Free energy of the Ising antiferromagnet in a field on the stacked Lieb lattice

The infinite stacked Lieb lattice has sites A, B and C in each cell (x,y,z). The bonds are A–A(0,0,1), A–B, A–B(−1,0,0), A–C, A–C(0,−1,0), B–B(0,0,1), C–C(0,0,1) and their translates, where a bare letter means cell 0. Each site has a spin + or −, and δᵢⱼ is 1 for equal spins and 0 otherwise, while uᵢ is 1 for + and 0 for −. The Boltzmann weight has a factor (3/4)^δᵢⱼ for each bond and 2^uᵢ for each site. Up to a shift of the energy's zero, that is H = −ΣJσᵢσⱼ − hΣσᵢ with βJ = −0.144 and βh = 0.347. Z sums these weights on a box of N sites with free boundaries. Bound p = lim (ln Z)/N, which is −βf per site.

Bounds are rounded outwards (lower ones down, upper ones up). Gaps and percentages come from the printed numbers.

Give the states +, − independent probabilities (4/7, 3/7) on A; (5/8, 3/8) on B and C. By Gibbs–Bogoliubov, p is at least any state's entropy plus its mean log weight, here 0.6687 + 1.2147 ln(3/4) + (17/28) ln 2, so p ≥ 0.7400.

Order the sites by z, then y, then x, then letter, and write the weight as a product of one factor W per site, which depends on that site and on a few earlier ones, its shield. Summing over the last site turns its W into a number R(shield), and so on backwards, so each site multiplies Z by between min R and max R. Moving a positive factor from some sites in one W to their translates in another leaves p unchanged, and can make R more even. Each site is numbered 0, and its shield 1, 2, … is the first k of its list, but always includes those before the semicolon, with which it interacts.
A: B(−1,0,0), C(0,−1,0), A(0,0,−1); C(0,0,−1), B(0,0,−1), C(1,−1,0), A(0,1,−1), A(1,0,−1), A(−1,0,0), A(0,−1,0), B(0,1,−1), C(1,0,−1)
B: A, B(0,0,−1); C(1,−1,0), A(1,0,−1), C(1,0,−1), B(1,0,−1), C(2,−1,0), A(1,1,−1), A(2,0,−1), C(0,−1,0), B(−1,0,0), A(1,−1,0)
C: A, C(0,0,−1); A(0,1,−1), B(0,1,−1), C(0,1,−1), B(−1,1,−1), C(−1,0,0), A(1,1,−1), A(0,2,−1), B, A(−1,1,−1), B(−1,0,0)

With nothing moved, only the sites that interact with site 0 matter.
A: W = (3/4)^(δ₀₁ + δ₀₂ + δ₀₃) · 2^u₀, so R(+++) = 27/32 + 1 = 59/32, R(++−) = R(+−+) = R(−++) = 9/8 + 3/4 = 15/8, R(+−−) = R(−+−) = R(−−+) = 3/2 + 9/16 = 33/16, R(−−−) = 2 + 27/64 = 155/64.
B: W = (3/4)^(δ₀₁ + δ₀₂) · 2^u₀, so R(++) = 9/8 + 1 = 17/8, R(+−) = R(−+) = 3/2 + 3/4 = 9/4, R(−−) = 2 + 9/16 = 41/16.
C: W = (3/4)^(δ₀₁ + δ₀₂) · 2^u₀, so R(++) = 9/8 + 1 = 17/8, R(+−) = R(−+) = 3/2 + 3/4 = 9/4, R(−−) = 2 + 9/16 = 41/16.
Hence 59/32 × 17/8 × 17/8 ≤ e^(3p) ≤ 155/64 × 41/16 × 41/16, and 0.706 ≤ p ≤ 0.923.

At k = 2, move factors from 3 of A to 0 of A; 1 of A to 0 of B; 2 of A to 0 of C; 1 of B to 0 of A; 2 of B to 0 of B; 1 of C to 0 of A and 2 of C to 0 of C.
A: W = (3/4)^(δ₀₁ + δ₀₂ + δ₀₃) · 2^u₀ · (15/16)^(u₀ − u₁ − u₂ − u₃) · (12/13)^(2u₀), so R(+++) = 0.818 + 1.214 = 2.032, R(++−) = R(+−+) = R(−++) = 1.0225 + 0.8533 ≈ 1.876, R(+−−) = R(−+−) = R(−−+) = 1.278 + 0.600 = 1.878, R(−−−) = 1.598 + 0.422 = 2.020.
B: W = (3/4)^(δ₀₁ + δ₀₂) · 2^u₀ · (15/16)^u₀ · (13/12)^(−u₀ + u₁ + u₂), so R(++) = 1.1426 + 1.1736 ≈ 2.316, R(+−) = R(−+) = 1.406 + 0.813 = 2.219, R(−−) = 1.7308 + 0.5625 ≈ 2.293.
C: W = (3/4)^(δ₀₁ + δ₀₂) · 2^u₀ · (15/16)^u₀ · (13/12)^(−u₀ + u₁ + u₂), so R(++) = 1.1426 + 1.1736 ≈ 2.316, R(+−) = R(−+) = 1.406 + 0.813 = 2.219, R(−−) = 1.7308 + 0.5625 ≈ 2.293.
Hence, rounding outwards, 1.875 × 2.218 × 2.218 ≤ e^(3p) ≤ 2.032 × 2.317 × 2.317, and 0.740 ≤ p ≤ 0.797.

Next, arbitrary moved factors are optimized for each side separately, the lower one by a local search. The upper bound is then the Markov entropy decomposition, which replaces the entropy per site by that of a site given its shield. Gaps are relative to Δ = p − 0.7041, the gain over uniformly random states, which is 0.0587 at the midpoint of the best bounds.
k | shield states | p ≥ | p ≤ | gap/Δ | time
2 | 16 | 0.746 | 0.792 | 78% | 0.2 s
3 | 24 | 0.749 | 0.781 | 55% | 0.2 s
4 | 48 | 0.756 | 0.772 | 27% | 0.2 s
5 | 96 | 0.7595 | 0.7657 | 11% | 0.3 s
6 | 192 | 0.7609 | 0.7648 | 6.6% | 0.3 s
8 | 768 | 0.7620 | 0.7639 | 3.2% | 0.7 s
10 | 3,072 | 0.7622 | 0.7636 | 2.4% | 7 s
12 | 12,288 | 0.76242 | 0.76327 | 1.4% | 40 s

Adding B(0,0,−1) for A, C(1,0,−1) for B and C(0,1,−1) for C at k = 5 divides the gap by 2.6, while adding C(1,−1,0) for B and A(0,1,−1) for C at k = 3 removes 30% of it. The Bethe approximation, 0.76230, lies 0.20% of Δ below the best lower bound. At k = 6, the upper bound is 0.923 with nothing moved, 0.7920 with one-site factors, 0.7653 with pairs and 0.7648 with triples, as with all factors.

The local distribution that attains the k = 12 upper bound has, uncertified, ⟨δᵢⱼ⟩ = 0.446 and ⟨uᵢ⟩ = 0.598, against 0.521 and 0.607 in the product state. With the weight 2^(uᵢ) changed to w^(uᵢ), w = 20/11 gives p ≤ 0.70694 and w = 11/5 gives p ≤ 0.82086. As p is convex in ln w, with slope ⟨uᵢ⟩, chords to p ≥ 0.76242 prove 0.582 ≤ ⟨uᵢ⟩ ≤ 0.614, averaged over sites.